The order of the levels of a spiked oscillator

In the continuum in three dimensions, H = −∇² + V(r) (ħ = 1, mass ½), with V(r) = r² + 10/√r. A level's label starts with its number of radial nodes plus one. In what order do the lowest levels come, and how short a proof does each step have?

Bounds are rounded outwards (lower ones down, upper ones up), and each staircase's heights away from the curve that it bounds, sometimes with an extra margin. Gaps between levels come from the printed numbers.

At a fixed energy ε, the reduced radial function obeys w″ = Qw, with Q = ℓ(ℓ + 1)/r² + (V − ε). By Sturm's theorem its zeros count the sector's levels below ε, and raising Q can only remove zeros. So a staircase above Q can prove that one level is below ε, and a staircase below Q that the next is above. The table lists consecutive levels from a validated integration, with the running number of states, not counting spin. It then gives the uncertified kinetic energy, the gap to the next level, between the middles of their intervals and relative to the lower one's kinetic energy, a separating ε, and the fewest steps found for the two staircases, with at most 60 each and round radii.

level | E between | states | ⟨T⟩ | gap | ε | steps
1s | 12.0931 and 12.0932 | 1 | 0.922 | 104% | 12.6 | 11 + 7
1p | 13.047 and 13.048 | 4 | 1.76 | 77% | 13.7 | 10 + 4
1d | 14.396 and 14.397 | 9 | 2.73 | 40% | 14.9 | 13 + 11
2s | 15.476 and 15.477 | 10 | 2.75 | 17% | 15.7 | 42 + 17
1f | 15.940 and 15.941 | 17 | 3.74 | 18% | 16.3 | 17 + 27
2p | 16.616 and 16.617 | 20 | 3.71 | 26% | 17.1 | 22 + 7
1g | 17.594 and 17.595 | 29 | 4.76 | 10% | 17.8 | 28 + 33
2d | 18.081 and 18.082 | 34 | 4.72 | 19% | 18.5 | 26 + 19
3s | 18.996 and 18.997 | 35 | 4.68 | – | – | –

Two of these pairs of staircases are written out below. On a step of height ±k², let a be k times its length. Then y = w′/w becomes k(y + k tanh a)/(k + y tanh a) for +k², and k(y − k tan a)/(k + y tan a) for −k². w starts at zero, and the last step adds a zero if it's entered with y < −k. A wall is an infinitely high step, which starts w at zero or ends the count. Each row gives the radius where a step ends, its height (proved in interval arithmetic), a, the new y and the zeros so far. The proof itself uses unrounded a and y.

For 1d < 14.9, Q = 6/r² + 10/√r − 14.9 + r², and a staircase above Q must give at least one zero:
r | height | a | y | zeros
0.55 | wall | – | ∞ | 0
0.84 | 18.73 | 1.255 | 5.093 | 0
1.05 | 5.23 | 0.4803 | 3.066 | 0
1.25 | 1.41 | 0.2375 | 2.087 | 0
1.45 | −0.55 | 0.1483 | 1.391 | 0
1.65 | −1.63 | 0.2553 | 0.8235 | 0
2.15 | −2.15 | 0.7331 | −0.3300 | 0
2.4 | −1.64 | 0.3202 | −0.8252 | 0
2.6 | −1.05 | 0.2049 | −1.247 | 0
2.85 | −0.11 | 0.08292 | −1.854 | 0
3.2 | 1.52 | 0.4315 | −3.478 | 0
4.2 | 7.96 | 2.821 | 3.020 | 1
∞ | wall | – | – | 1

For 2s > 14.9, Q = 10/√r − 14.9 + r², and a staircase below Q must give at most one zero:
r | height | a | y | zeros
0.48 | −0.24 | 0.2352 | 2.045 | 0
0.71 | −2.53 | 0.3658 | 0.9618 | 0
0.95 | −3.74 | 0.4641 | −0.005074 | 0
2.1 | −4.5 | 2.440 | 1.786 | 1
2.35 | −3.59 | 0.4737 | 0.5491 | 1
2.55 | −2.86 | 0.3382 | −0.04107 | 1
2.75 | −2.14 | 0.2926 | −0.4858 | 1
2.95 | −1.31 | 0.2289 | −0.8351 | 1
3.2 | −0.38 | 0.1541 | −1.179 | 1
3.6 | 0.92 | 0.3837 | −1.505 | 1
∞ | 3.33 | – | k ≈ 1.825 | 1

For 2p < 17.1, Q = 2/r² + 10/√r − 17.1 + r², and a staircase above Q must give at least two zeros:
r | height | a | y | zeros
0.23 | wall | – | ∞ | 0
0.41 | 41.62 | 1.161 | 7.854 | 0
0.56 | 10.59 | 0.4881 | 4.457 | 0
0.69 | 2.96 | 0.2237 | 3.080 | 0
0.81 | −0.38 | 0.07397 | 2.214 | 0
0.93 | −2.28 | 0.1812 | 1.527 | 0
1.05 | −3.55 | 0.2261 | 0.9221 | 0
1.2 | −4.42 | 0.3154 | 0.2066 | 0
1.35 | −5.14 | 0.3401 | −0.5770 | 0
1.95 | −5.57 | 1.416 | 27.69 | 1
2.35 | −4.69 | 0.8663 | 1.567 | 1
2.5 | −4.2 | 0.3074 | 0.7377 | 1
2.65 | −3.64 | 0.2862 | 0.1583 | 1
2.8 | −3.02 | 0.2607 | −0.2980 | 1
2.95 | −2.34 | 0.2295 | −0.6866 | 1
3.1 | −1.6 | 0.1897 | −1.038 | 1
3.2 | −1.07 | 0.1034 | −1.278 | 1
3.4 | 0.06 | 0.04899 | −1.701 | 1
3.6 | 1.29 | 0.2272 | −2.174 | 1
3.9 | 3.31 | 0.5458 | −3.127 | 1
4.6 | 8.82 | 2.079 | 12.12 | 2
∞ | wall | – | – | 2

For 1g > 17.1, Q = 20/r² + 10/√r − 17.1 + r², and a staircase below Q must give no zeros:
r | height | a | y | zeros
1.3 | 5.19 | 2.962 | 2.290 | 0
1.6 | 1.17 | 0.3245 | 1.580 | 0
1.85 | −0.49 | 0.1750 | 1.041 | 0
2.8 | −1.44 | 1.140 | −0.5437 | 0
3.1 | −0.74 | 0.2581 | −0.9251 | 0
3.5 | 0.27 | 0.2078 | −1.289 | 0
∞ | 2.12 | – | k ≈ 1.456 | 0